Temple's bound by hand for the lowest Pᵉ level of charges −1, −1, +4 with masses 3, 1, ∞

Particles 1, 2 and 3 have charges −1, −1, +4 and masses 3, 1, ∞, and move in continuous space. With ħ = 1,
H = p₁²/6 + p₂²/2 − 4/r₁ − 4/r₂ + 1/r₁₂,
where r₁ and r₂ are measured from particle 3.
The Pᵉ sector has L = 1 and even parity. It has no s orbitals, so its continuum starts at E∞ = −6, the 2p energy of the pair (1, 3). Enclose its lowest level E₁ with a single exponential, relative to the binding energy B = E∞ − E₁.

Bounds are rounded outwards (lower ones down, upper ones up). Gaps and the final percentages come from the printed numbers.

The next level. Removing the positive term 1/r₁₂ lowers the first levels to −8 (2p2p), −62/9 (2p3p) and −6.5 (2p4p). On 2p2p and 2p3p, r₁₂ has the matrix D ≈ [1.3285, −0.42425; −0.42425, 3.1607], and by Cauchy–Schwarz 1/r₁₂ is at least the operator that is D⁻¹ on them and 0 elsewhere (Bazley's projection). Adding D⁻¹ to their energies gives [−7.2136, 0.1056; 0.1056, −6.5583], with eigenvalues −7.2302 and −6.5417. 2p4p and the higher states stay put, so, rounding down, E₂ ≥ −6.542. With no level in between, (H − E₁)(H + 6.542) ≥ 0, which is Temple's E₁ ≥ ⟨H⟩ − σ²/(−6.542 − ⟨H⟩) for a state with ⟨H⟩ < −6.542 and variance σ².

An uncorrelated function. Take φ = A exp(−6r₁ − 1.6r₂), with wⱼ = xⱼ + iyⱼ, A = w₁z₂ − z₁w₂ and θᵢ the angle at particle i:
Hφ/φ = −7.28 − 0.8/r₂ + 1/r₁₂.
Here ⟨1/r₂⟩ = 0.8 and ⟨1/r₁₂⟩ ≈ 0.753997, so ⟨H⟩ ≈ −7.28000 − 0.64000 + 0.75400 = −7.166. Also ⟨1/r₁₂²⟩ ≈ 0.733432, ⟨1/r₂²⟩ = 64/75 and ⟨1/(r₂r₁₂)⟩ ≈ 0.760510. The covariances of 1/r₂ and 1/r₁₂ are
[0.21333, 0.15731; 0.15731, 0.16492].
Weighted by the coefficients in Hφ/φ, the diagonal gives 0.13653 + 0.16492 and the cross terms −0.25170, so σ² ≈ 0.04975. Subtracting 0.04975/0.624 gives −7.2458 ≤ E₁ ≤ −7.1660.

A correlated function. Take φ = A exp(−6r₁ − 1.8r₂ + 0.15r₁₂):
Hφ/φ = −7.635 − 0.4/r₂ + 0.6/r₁₂ + 0.3 cos θ₁ + 0.27 cos θ₂.
Here ⟨1/r₂⟩ ≈ 0.82957, ⟨1/r₁₂⟩ ≈ 0.77022, ⟨cos θ₁⟩ ≈ 0.28174 and ⟨cos θ₂⟩ ≈ 0.93913, so ⟨H⟩ ≈ −7.635000 − 0.331828 + 0.462132 + 0.084522 + 0.253565 = −7.166609, which rounds up to −7.1666. The covariances of 1/r₂, 1/r₁₂, cos θ₁ and cos θ₂ are
[0.2324, 0.1645, 0.05482, −0.03046; 0.1645, 0.1689, −0.007212, −0.02404; 0.05482, −0.007212, 0.1851, −0.008013; −0.03046, −0.02404, −0.008013, 0.01052].
Weighted by the coefficients in Hφ/φ, the diagonal gives 0.03718 + 0.06080 + 0.01666 + 0.00077 and the cross terms −0.09722, so σ² ≈ 0.0182. Subtracting 0.0182/0.6246 gives −7.1958 ≤ E₁ ≤ −7.1666.

For scale, a separate calculation with 91 Hylleraas terms gives −7.170978 ≤ E₁ ≤ −7.170954, whose upper end gives B ≈ 1.17. These are several choices of exp(−αr₁ − βr₂ + γr₁₂), some tuned on a coarse grid:
choice | α, β, γ | E₁ ≤ | σ² | E₁ ≥ | gap/B
hydrogenic | 6, 2, 0 | −7.0830 | 0.234 | −7.516 | 0.37
tuned for ⟨H⟩ at γ = 0 | 6, 1.6, 0 | −7.1660 | 0.04975 | −7.2458 | 0.068
tuned for Temple at γ = 0 | 6, 1.6, 0 | −7.1660 | 0.04975 | −7.2458 | 0.068
tuned for ⟨H⟩ | 6, 1.7, 0.1 | −7.1691 | 0.01995 | −7.2010 | 0.027
tuned for Temple | 6, 1.8, 0.15 | −7.1666 | 0.0182 | −7.1958 | 0.025
exact cusps | 6, 2, 0.375 | −7.1536 | 0.0986 | −7.315 | 0.14

One more term, ψ = (1 + t f) A exp(−6r₁ − 1.8r₂ + 0.15r₁₂), with t chosen for the lower bound:
f | t | E₁ ≤ | σ² | E₁ ≥ | gap/B
r₁₂² | −0.0096 | −7.1641 | 0.0183 | −7.1936 | 0.025
r₁r₂ cos θ₃ | 0.036 | −7.16719 | 0.01434 | −7.1902 | 0.020
(r₁ − r₂)² | 0.007 | −7.1677 | 0.0170 | −7.1949 | 0.023
r₂² | 0.038 | −7.1689 | 0.0150 | −7.1929 | 0.021
The table leaves out f = r₁₂, r₁r₂, r₁, r₂ and (r₁₂ − r₂), each of which removes under 3% of the lower bound's error. For f = r₁r₂ cos θ₃, in Lehmann's form, E₁ ≥ −6.542 + ‖(H + 6.542)ψ‖²/⟨ψ|H + 6.542|ψ⟩ ≈ −6.542 − (0.40835 − 0.18843t + 2.4486t²)/(0.62461 + 0.013766t − 0.48703t²), which at t = 0.036 is at least −7.1902.

Measured from −7.170954, that function's upper bound is 0.32% of B higher and its lower bound 1.6% lower, against 71% without repulsion. Bazley's small matrix itself gives E₁ ≥ −7.231, which is 5.1% lower.